Quantum Max Cut on a graph with 10 vertices and 18 edges, with weights

On 10 qubits, hᵢⱼ = (1 − SWAPᵢⱼ)/2 projects on a singlet. Bound the top eigenvalue λ of Σ w hᵢⱼ over the 18 edges:
w = 3 on 1–7, 2–3, 3–4, 7–10
w = 2 on 1–10, 2–4, 4–5, 9–10
w = 1 on 1–2, 3–6, 3–8, 4–10, 5–6, 5–8, 6–7, 6–9, 7–8, 8–9

Bounds are rounded outwards (lower ones down, upper ones up). Percentages come from the printed bounds, and the share of λ that the matching achieves is rounded down.

Any state's score bounds λ from below. A maximum cut, {1,2,4,6,8,10} | {3,5,7,9}, misses 1–2, 1–10, 2–4, 4–10, and scores 24/2 as a product state. Singlets on the matching 1–7, 2–3, 4–5, 9–10 leave 1/4 on the other edges, and score 10 + 20/4 = 15.

From above, a star of d edges has Σh ≤ (d+1)/2, so the positive parts of 2⟨h⟩ − 1 form a fractional matching. Its dual, yᵢ + yⱼ ≥ w with y = 2 on {3,7} and 1 on {1,2,4,5,9,10} (0 elsewhere), gives λ ≤ (30 + 10)/2 = 20.

Squares of Hermitian operators are nonnegative, and expand by h² = h and {hᵢⱼ, hᵢₖ} = (hᵢⱼ + hᵢₖ − hⱼₖ)/2. Images are under the 4 symmetries generated by (6 8) and (1 2)(3 7)(4 10)(5 9).
  (4 − 3h₁,₂ − 2h₁,₇ − h₁,₁₀)² = 16 − 10.5h₁,₂ − 8h₁,₇ − 4.5h₁,₁₀ − 3h₂,₇ − 1.5h₂,₁₀ − h₇,₁₀, weight 6, 2 images
  (5 − 3h₄,₅ − 2(h₅,₆ + h₅,₈))² = 25 − 15h₄,₅ − 11(h₅,₆ + h₅,₈) − 3(h₄,₆ + h₄,₈) − 2h₆,₈, weight 12, 2 images
  (6 − 3(h₁,₇ + h₇,₁₀) − 2(h₆,₇ + h₇,₈))² = 36 − 16.5(h₁,₇ + h₇,₁₀) − 12(h₆,₇ + h₇,₈) − 3(h₁,₆ + h₁,₈ + h₆,₁₀ + h₈,₁₀) − 4.5h₁,₁₀ − 2h₆,₈, weight 11, 2 images
  (6 − h₁,₁₀ − 3h₄,₁₀ − 2h₇,₁₀ − 4h₉,₁₀)² = 36 − 6.5h₁,₁₀ − 16.5h₄,₁₀ − 12h₇,₁₀ − 20h₉,₁₀ − 1.5h₁,₄ − h₁,₇ − 2h₁,₉ − 3h₄,₇ − 6h₄,₉ − 4h₇,₉, weight 4, 2 images
  (3 − 2(h₁,₇ + h₁,₁₀ + h₇,₁₀))² = 9 − 6(h₁,₇ + h₁,₁₀ + h₇,₁₀), weight 27, 2 images
The weighted sum is ≥ 0, with constant 2×6×16 + 2×12×25 + 2×11×36 + 2×4×36 + 2×27×9 = 2358. Dropping non-edges, each coefficient of −h should reach 132w:
  1–2: 2×6×10.5 = 126, short by 6
  1–7, 2–3: 6×8 + 11×16.5 + 4×1 + 27×6 = 395.5, short by 0.5 each
  1–10, 2–4: 6×4.5 + 11×4.5 + 4×6.5 + 27×6 = 264.5
  3–4, 7–10: 6×1 + 11×16.5 + 4×12 + 27×6 = 397.5
  3–6, 3–8, 6–7, 7–8: 11×12 = 132
  4–5, 9–10: 12×15 + 4×20 = 260, short by 4 each
  4–10: 2×4×16.5 = 132
  5–6, 5–8, 6–9, 8–9: 12×11 = 132
Since h ≤ 1, λ ≤ (2358 + 15)/132 < 17.9773.

Diagonalization certifies 16.39819 ≤ λ ≤ 16.39820. Measured from the lower end, the stars are 22% off and these squares 9.6%. At level k of a hierarchy, a semidefinite program finds the best sum of squares of degree-k polynomials in Paulis or swaps:
  Pauli level 1 (21 moments): λ ≤ 22.7094, 38% off
  swap level 1 (251 moments): λ ≤ 16.8176, 2.6% off
  Pauli level 2 (251 moments, 0.1 s): λ ≤ 16.5321, 0.82% off
  swap level 1 plus products of two edges (953 moments, 2 s): λ ≤ 16.39820, <0.001% off

Uncertified ⟨h⟩ at swap level 1 (in brackets, the top eigenstate), for one edge of each symmetry class: 0.76 (0.90) on 1–2, 0.58 (0.39) on 1–7, 0.25 (0.25) on 1–10, 0.64 (0.76) on 3–4, 0.52 (0.53) on 3–6, 0.74 (0.70) on 4–5, 0.37 (0.21) on 4–10, 0.59 (0.61) on 5–6. The relaxation puts 12.039 on the 36 pairs within {1…7,9,10}, where a total spin ≥ 1/2 allows (9 − 1)(9 + 3)/8 = 12. That constraint with its symmetry images gives 16.8099, closing 2% of the gap.

Total spin 5 scores 0. For each lower total spin S, the top eigenvalue, and its bound from swap level 1 with ⟨hS²⟩ = S(S+1)⟨h⟩ imposed:
  S = 4, irrep [9,1], dimension 10 − 1 = 9: x/2 ≈ 5.936, where x² − 16x + 49 = 0; bound 6.034
  S = 3, irrep [8,2], dimension 45 − 10 = 35: 11.467; bound 11.570
  S = 2, irrep [7,3], dimension 120 − 45 = 75: 14.157; bound 14.610
  S = 1, irrep [6,4], dimension 210 − 120 = 90: 16.231; bound 16.426
  S = 0, irrep [5,5], dimension 252 − 210 = 42: 16.398; bound 16.690
Only S = 0 and 1 have bounds reaching λ.

By the printed squares alone, the matching achieves 15/17.9773 ≥ 83.4% of λ.